Onsager's bound for 21 ions in an anisotropic harmonic trap

21 classical point ions move in three dimensions: 15 of kind A (charge q = 1) and 6 of kind B (charge q = 2). A pair at distance r has the energy qq′/r, and the trap gives each particle q(2x² + 3y² + 4z²)/2. Enclose the lowest energy E₀.

Bounds are rounded outwards (lower ones down, upper ones up), and the balanced spring constants down. Gaps come from the printed bounds.

Onsager's idea is to smear each charge over a ball of radius a. By Newton's theorem that can only lower the repulsions, and it adds the self-energy 3q²/(5a). The result is a charged fluid, whose energy is convex in its density, so it can't lie below the fluid's equilibrium.

The fluid. A uniform ellipsoid with charge Q = 27 cancels the trap if its semi-axes have the product 3Q/9 = 9 and its depolarizing factors are 2/9, 1/3 and 4/9. The semi-axes X, Y, Z = 2.80459, 2.03186, 1.57936 balance spring constants of 1.99999, 2.99998, 3.99997, just below the true ones, which keeps the bound valid. Its energy is 0.9Q² R_F(X², Y², Z²) = 656.1 × 0.4702987 ≈ 308.5630, with Carlson's elliptic integral.

Smearing also raises a particle's trap energy by (9/10)qa². The two costs are least at a³ = (1/3)q, when the ball has the fluid's density, and then total 0.9q²/a. The table uses the unrounded a.
kind | a | cost each | cost in all
A | 0.6934 | 1.298025 | 19.4704
B | 0.8736 | 4.120971 | 24.7258
Subtracting 44.1962 gives E₀ ≥ 264.366.

The best of 300 numerical descents gives 264.366 ≤ E₀ ≤ 265.240. Smearing adds 3.274 to each of its second moments Σqx², which the table compares with the fluid's.
axis | fluid's edge | farthest particle | fluid's moment | crystal's | smeared crystal's
x | 2.80 | 2.25 | 42.47 | 39.03 | 42.30
y | 2.03 | 1.52 | 22.29 | 19.09 | 22.36
z | 1.58 | 1.08 | 13.47 | 10.37 | 13.64

Overlapping balls account for 10.4% of the gap (uncertified, from unrounded values): 26 AA pairs within 1.39, the closest at 1.09 (2.4%); 34 AB pairs within 1.57, the closest at 1.27 (7.1%) and 4 BB pairs within 1.75, the closest at 1.46 (0.9%). The rest is the smeared crystal's energy above the fluid's. Relative to the correlation energy, 43.32, by which the crystal undercuts the 308.5630 of the fluid, the gap is 2.0%. Other shapes, each at its best size, do no better:
smearing | lower bound | gap
hollow spheres | 262.15 | 7.1%
Gaussian clouds | 262.86 | 5.5%
balls of one radius, 0.784 | 263.77 | 3.4%

By the virial theorem the trap holds a third of E₀, so in any ground state its energy is between 88.122 and 88.414.